A spin-6 Bose gas with collision energies 0, 4, 6, 6, 8, 9, 9: bounds for all particle numbers

N bosons of spin f = 6 share one spatial mode, so each has 13 states. With n_F the number of pairs of total spin F = 0, 2, 4, 6, 8, 10, 12,
H = 4 n₂ + 6 n₄ + 6 n₆ + 8 n₈ + 9 n₁₀ + 9 n₁₂.
Bound the ground-state energy E_N for every N, and the energy per pair e = lim 2E_N/N².

Bounds are rounded outwards (lower ones down, upper ones up), and the certificate's constant and x_F terms down. Gaps and percentages come from the printed numbers.

The energy per pair is linear in the fractions x_F of pairs with each F, and any condensate bounds it from above. In one Zeeman state the x_F are squared Clebsch–Gordan coefficients, and the energies are about 9 for |6⟩, 9 for |5⟩, 8.662 for |4⟩, 8.039 for |3⟩, 7.824 for |2⟩, 7.433 for |1⟩ and 7.041 for |0⟩. The lowest has x = (1/13, 14/143, 252/2431, 400/3553, 350/2717, 15876/96577, 30492/96577). Among all superpositions of two Zeeman states, the following have the two lowest interior minima. The state √p |6⟩ + √(1 − p) |−6⟩ has 9 p² + 9 (1 − p)² + (18645/2261) p(1 − p), which is 59343/9044 ≤ 6.5616 at p = 1/2. The state √p |1⟩ + √(1 − p) |−1⟩ has at most 7.43307 p² + 7.43307 (1 − p)² + 12.47210 p(1 − p), which is at most 6.8346 at p = 1/2. A search over all 13 amplitudes finds nothing below the best of these, so e ≤ 6.5616, with x ≈ (0.07692, 0.24176, 0.14399, 0.03406, 0.00318, 0.00009, 0.50000).

For k = 1, …, 12, the rank-k multipole's square, N + 2 Σ R_k(F) n_F with the 6j symbol R_k(F) = 13{6 6 F; 6 6 k}, isn't negative. So G_k = Σ R_k(F) x_F ≥ −1/(N − 1), which tends to 0. Minimizing over the x_F under such conditions bounds e from below. Start from e ≥ 0 at x₀ = 1, and each time impose the violated one that gains most. Only the closest runners-up are named, and bounds come from the unrounded minima.
1. G₁ = (−42 x₀ − 39 x₂ − 32 x₄ − 21 x₆ − 6 x₈ + 13 x₁₀ + 36 x₁₂)/42 is −1 there. Imposing G₁ ≥ 0 gives e ≥ 4.8461, at x₀ = 6/13 and x₁₂ = 7/13. In its place, G₅ (which was −1.0) would give 4.1577, G₃ (which was −1.0) would give 4.1250 and G₁₁ (which was −1.0) would give 4.0000.
2. G₁₁ = (−208012 x₀ + 100947 x₄ + 42504 x₆ + 5566 x₈ + 208 x₁₀ + x₁₂)/208012 is −0.462 there. Imposing G₁₁ ≥ 0 gives e ≥ 6.4942, at x₀ ≈ 0.165, x₄ ≈ 0.340 and x₁₂ ≈ 0.495. In its place, G₅ (which was −0.41) would give 6.3775, G₇ (which was −0.46) would give 6.1214 and G₉ (which was −0.46) would give 5.9994.
3. G₉ = (−9044 x₀ + 4522 x₂ − 3192 x₄ + 1505 x₆ + 2762 x₈ + 349 x₁₀ + 4 x₁₂)/9044 is −0.285 there. Imposing G₉ ≥ 0 gives e ≥ 6.5516, at x₀ ≈ 0.0755, x₂ ≈ 0.2604, x₄ ≈ 0.1556 and x₁₂ ≈ 0.5085. In its place, G₇ (which was −0.18) would give 6.5487.
4. G₃ = (−308 x₀ − 184 x₂ + 19 x₄ + 140 x₆ + 58 x₈ − 132 x₁₀ + 121 x₁₂)/308 is −0.0217 there. Imposing G₃ ≥ 0 gives e ≥ 6.5562, at x₀ ≈ 0.077, x₂ ≈ 0.243, x₄ ≈ 0.143, x₆ ≈ 0.036 and x₁₂ ≈ 0.501. In its place, G₁₀ (which was −0.023) would give 6.5562.
All 12 now hold. As Σ x_F = 1,
4 x₂ + 6 x₄ + 6 x₆ + 8 x₈ + 9 x₁₀ + 9 x₁₂ ≥ 6.55618 + 2.7535 G₁ + 3.3352 G₁₁ + 0.25503 G₉ + 0.21245 G₃ + 1.63004 x₈ + 1.66941 x₁₀,
so for every N, 6.55618 N(N − 1) − 6.55618 N ≤ 2E_N ≤ (59343/9044) N(N − 1). This certificate is rounded. The unrounded one, which isn't printed, proves the stronger 6.5562.

Unrounded, the best condensate has, for k ≤ 8, G₁ = 0, G₂ ≈ 0.63, G₃ = 0, G₄ ≈ 0.21, G₅ = 0, G₆ ≈ 0.034, G₇ = 0, G₈ ≈ 0.0024. With its energy rounded up to 6.5616, the excess of 0.00542 over 6.55618 comes from the certificate's terms (multiplier times value in the unrounded state), led by 1.63004·0.00318 for x₈ (96%) and 1.66941·9.32×10⁻⁵ for x₁₀ (3%). The other 1% is rounding.

Any q of the bosons have at least the q-particle ground energy, so that energy per pair also bounds e. It can be taken for the plain H, or after subtracting the best multiples of the G_k.
q | levels | e ≥, plain | e ≥, with G_k | gap | time
2 | 7 | 0.0000 | 6.5562 | 0.47% | 1 ms
3 | 25 | 4.6578 | 6.5566 | 0.43% | 0.2 s
4 | 86 | 4.6578 | 6.5588 | 0.24% | 0.7 s
6 | 676 | 5.5338 | 6.5598 | 0.16% | 3 s
Gaps are shares of 54/7 − 6.5616, the gain over the mean pair energy. So 6.5598 ≤ e ≤ 6.5616, with the lower bound from the row q = 6, whose own certificate isn't printed. With the energy capped at that upper bound, the linear program proves that the optimal condensate has 0.076 ≤ x₀ and a spin per boson, √(42 G₁), of at most 0.29.

At finite N, the bounds on E_N are:
N | ≥ (same certificate) | ≥ (linear program at this N) | ≤ (diagonalization) | ≤ (condensate)
4 | 26.2 | 26.2 | 28.0 | 39.4
5 | 49.1 | 49.1 | 55.3 | 65.7
6 | 78.6 | 78.6 | 83.1 | 98.5
8 | 157.3 | 157.3 | 164.4 | 183.8
9 | 206.5 | 206.5 | 217.4 | 236.3